A Delsarte–Yudin test of the axes through an eigenspace embedding of the triangular graph T(11) as a ground state of 1/r² on ℝP⁴³

N = 55 undirected axes in ℝ⁴⁴ act as classical particles. Two at an angle θ have the distance r = sin θ. The energy E sums 1/r² over all 1485 pairs, and E₀ is its minimum. The candidate is the axes through the vertices of the triangular graph T(11), which is distance-regular with intersection array {18, 8; 1, 4}, projected on the eigenspace −2 of its adjacency matrix and normalized.

Bounds are rounded outwards (lower ones down, upper ones up). Unlike other decimals, differences from a bound (also as percentages) use its printed value.

A vertex has 18, 36 others at graph distances 1, 2. The eigenvalue equation for the inner products t_i at distance i reads 18t₁ = −2, 1 + 9t₁ + 8t₂ = −2t₁, so they are −1/9, 1/36. Their squares sum to 5/4 over all vertices, which confirms the dimension 55/(5/4) = 44. For axes these inner products are squared.

With t = cos²θ, a pair has f(t) = 1/(1 − t). The zonal polynomials of ℝP⁴³ are P₁ = (44t − 1)/43, P₂ = (736t² − 92t + 1)/645, P₃ = (8320t³ − 2400t² + 144t − 1)/6063, … Decimals are calculated from unrounded values, and then rounded.
t | partners n | f | P₁ | P₂ | P₃
1/1296 | 36 | 1296/1295 | −313/13932 | 9757/6770952 | −0.00014684
1/81 | 18 | 81/80 | −37/3483 | −31/846369 | 7.0532×10⁻⁵
So E/N = ½ Σ n f = 562059/20720. The candidate's structure factors S_k = 1 + Σ n P_k are S₁ = 0, S₂ = 65905/62694, S₃ = 0.99598, so it's a 1-design. Any configuration's S_k are sums of squares, and for h = Σ c_k P_k,
2E/N = 55c₀ − h(1) + Σ n (f − h) + Σ_(k≥1) c_k S_k.
A bound needs h ≤ f and c₁, c₂, … ≥ 0.

Interpolating f at its own 1/1296, 1/1296, 1/81, 1/81 gives Newton coefficients 1296/1295, 1.001545, 1.01406431, 1.02674011, and h = 1.02436773 + 1.11822198 P₁ + 1.13574252 P₂ + 0.748212177 P₃. It proves E₀/N ≥ 26.1568, and misses the candidate by (c₂S₂ + c₃S₃)/2 ≈ 0.970.

With S₁ = 0 the 54 partners have the mean t = 1/216, so Jensen's inequality suggests a tangent nearby. At t = 1/200, f = 200/199 and f′ = 40000/39601, so the tangent is h = 445600/435611 + (430000/435611) P₁. The slack f − h = (40000/39601)(t − 1/200)²/(1 − t) is nonnegative on [0, 1). Hence E₀/N ≥ (55c₀ − h(1))/2 = (55 × 445600/435611 − 400/199)/2, and
27.125577 ≤ E₀/N ≤ 27.126400.

These bounds differ by 0.000823, which is 0.15% of the 0.532 saved over random positions. Of the slack, 39.6% comes from t = 1/1296 and 60.4% from t = 1/81. The candidate is not a ground state: numerical descent reaches a verified E/N ≤ 27.125712, which is below the candidate's E/N by 0.000688, or 84% of the gap. So 27.125577 ≤ E₀/N ≤ 27.125712.